How much do the electrons of U⁸⁺ repel?

The uranium ion U⁸⁺ has 84 electrons and a fixed nucleus, with H = Σᵢ(−½∇ᵢ² − 92/rᵢ) + W (continuum, nonrelativistic, atomic units), where W sums 1/rᵢⱼ over 3486 pairs. Bound ⟨W⟩ and ⟨Σ1/rᵢ⟩ in an exact ground state, of energy E.

Bounds are rounded outwards (lower ones down, upper ones up). The gap and percentages come from the printed numbers.

The Hartree–Fock determinant [Xe] 4f¹⁴ 5d¹⁰ 5f 6s² 6p³ ⁵F gives E ≤ −25650. So for any number t, a lower bound L on H + tW gives, in the ground state, t⟨W⟩ ≥ L − E ≥ L + 25650. Smearing the 84 electrons to Gaussians of width s lowers their repulsion, and their difference from a screening charge (charges q shaped like exp(−r²/a²)) has a positive Coulomb energy. Dropping that square gives Onsager's inequality W ≥ Σᵢu(rᵢ) − D, with u(r) = maxₛ[Σq erf(r/√(a² + s²))/r − 1/(√(2π)s)] and D = ΣΣqq′/√(π(a² + a′²)). That leaves independent electrons, whose lowest levels we add up. At t = 0, (q, a) = (3.7, 0.023), (14.3, 0.082), (35.7, 0.25), (29.6, 0.73) gives D ≤ 9593.77 (the unrounded sum of self-energies near 237, 995, 2034, 479 and cross terms near 701, 594, 169, 2189, 650, 1545). At a few radii, with one term for each Gaussian and the smeared electron's self-energy last, adding the terms as rounded:

r | best s | u(r) | screened charge 92 − ru
0.01 | 0.012 | 153 + 194 + 161 + 46 − 33 = 521 | 86.8
0.03 | 0.017 | 106 + 185 + 160 + 46 − 23 = 474 | 77.8
0.1 | 0.036 | 37.0 + 126.7 + 151.5 + 45.4 − 11.1 = 349.5 | 57.1
0.3 | 0.083 | 12.3 + 47.7 + 106.2 + 43.1 − 4.8 = 204.5 | 30.7
1 | 0.30 | 3.70 + 14.30 + 35.69 + 27.43 − 1.33 = 79.79 | 12.2
3 | 1.2 | 1.23 + 4.76 + 11.89 + 9.84 − 0.33 = 27.39 | 9.8

Lower bounds on the filled levels of −½∇² − 92/r + u are 1s² −3726.57, 2s² −654.77, 2p⁶ −635.41, 3s² −169.89, 3p⁶ −160.03, 3d¹⁰ −141.16, 4s² −46.74, 4p⁶ −42.09, 4d¹⁰ −33.30, 4f¹⁴ −21.08, 5s² −13.61, 5p⁶ −11.76, 5d¹⁰ −8.46, 6s² −5.21, 5f⁴ −4.60, so E ≥ −16472.04 − 9593.77 ≥ −26066. That gap, 416 or 1.6% of the upper bound's size, gets divided by t, so t can't be small, while a large t distorts the atom.

The ground state's kinetic energy is |E| (virial theorem), so rescaling it gives the sharper 2|E| − t⟨W⟩ ≤ 2√(|E||L|). As |E| − √(|E||L|) grows with |E| here, 25650 may stand for |E|. The table shows both versions.

t | L | ⟨W⟩, plain | ⟨W⟩, rescaled
−1 | −37919 | ≤ 12269 | ≤ 11074
−0.7 | −33820 | ≤ 11672 | ≤ 10866
−0.5 | −31336 | ≤ 11372 | ≤ 10804
−0.3 | −29061 | ≤ 11370 | ≤ 11016
−0.2 | −28004 | ≤ 11770 | ≤ 11512
−0.15 | −27497 | ≤ 12314 | ≤ 12100
−0.07 | −26716 | ≤ 15229 | ≤ 15074
0.07 | −25453 | ≥ 2814 | ≥ 2819
0.15 | −24791 | ≥ 5726 | ≥ 5775
0.2 | −24404 | ≥ 6230 | ≥ 6307
0.3 | −23694 | ≥ 6520 | ≥ 6649
0.5 | −22543 | ≥ 6214 | ≥ 6414
0.7 | −21580 | ≥ 5814 | ≥ 6065

At t = −0.5, with u and D multiplied by 0.5, (q, a) = (2.6, 0.019), (10.6, 0.061), (32.3, 0.17), (38.3, 0.4) gives 0.5D ≤ 6296.17 (the unrounded sum of self-energies near 71.0, 367, 1224, 732 and cross terms near 243, 277, 140, 1070, 566, 1606) and, per electron, the lower bounds 1s² −3939.52, 2s² −821.53, 2p⁶ −810.61, 3s² −292.20, 3p⁶ −286.07, 3d¹⁰ −274.38, 4s² −134.73, 4p⁶ −131.33, 4d¹⁰ −124.85, 4f¹⁴ −115.81, 5s² −75.25, 5p⁶ −73.40, 5d¹⁰ −69.94, 5f⁶ −65.27, so H + tW ≥ −25039.58 − 6296.17 ≥ −31336. Hence ⟨W⟩ ≤ 2(25650 − √(25650 × 31336))/(−0.5) ≤ 10804.

At t = 0.3, with u and D multiplied by 1.3, (q, a) = (4.5, 0.026), (17.3, 0.099), (35.8, 0.34), (14.3, 1.2) gives 1.3D ≤ 9371.52 (the unrounded sum of self-energies near 404, 1568, 1955, 88.4 and cross terms near 1116, 693, 78.6, 2566, 301, 602) and, per electron, the lower bounds 1s² −3646.06, 2s² −598.13, 2p⁶ −574.33, 3s² −135.57, 3p⁶ −124.16, 3d¹⁰ −102.39, 4s² −26.28, 4p⁶ −21.52, 4d¹⁰ −12.78, 5s² −3.15, 5p⁶ −1.77, 4f¹⁴ −1.48, 16 at the edge of the continuum −0.01, so H + tW ≥ −14321.64 − 9371.52 ≥ −23694. Hence ⟨W⟩ ≥ 2(25650 − √(25650 × 23694))/0.3 ≥ 6649.

So 6649 ≤ ⟨W⟩ ≤ 10804, around the determinant's 9229. The width is 45% of that value and 10 times the energy gap, and rescaling removed 14% of the plain interval. The virial theorem also gives 92⟨Σ1/rᵢ⟩ = ⟨W⟩ + 2|E|, so ⟨Σ1/rᵢ⟩ is between (6649 + 51300)/92 ≥ 629 and (10804 + 52132)/92 ≤ 685. The determinant has 2 × 91.4 + 2 × 21.7 + 6 × 21.7 + 2 × 8.6 + 6 × 8.5 + 10 × 8.5 + 2 × 3.9 + 6 × 3.8 + 10 × 3.6 + 14 × 3.4 + 2 × 1.8 + 6 × 1.7 + 10 × 1.5 + 1 × 1.1 + 2 × 0.8 + 3 × 0.8 ≈ 658, subshell by subshell. The ratio of repulsion to nuclear attraction, ⟨W⟩/(⟨W⟩ + 2|E|), lies between 0.113 and 0.174.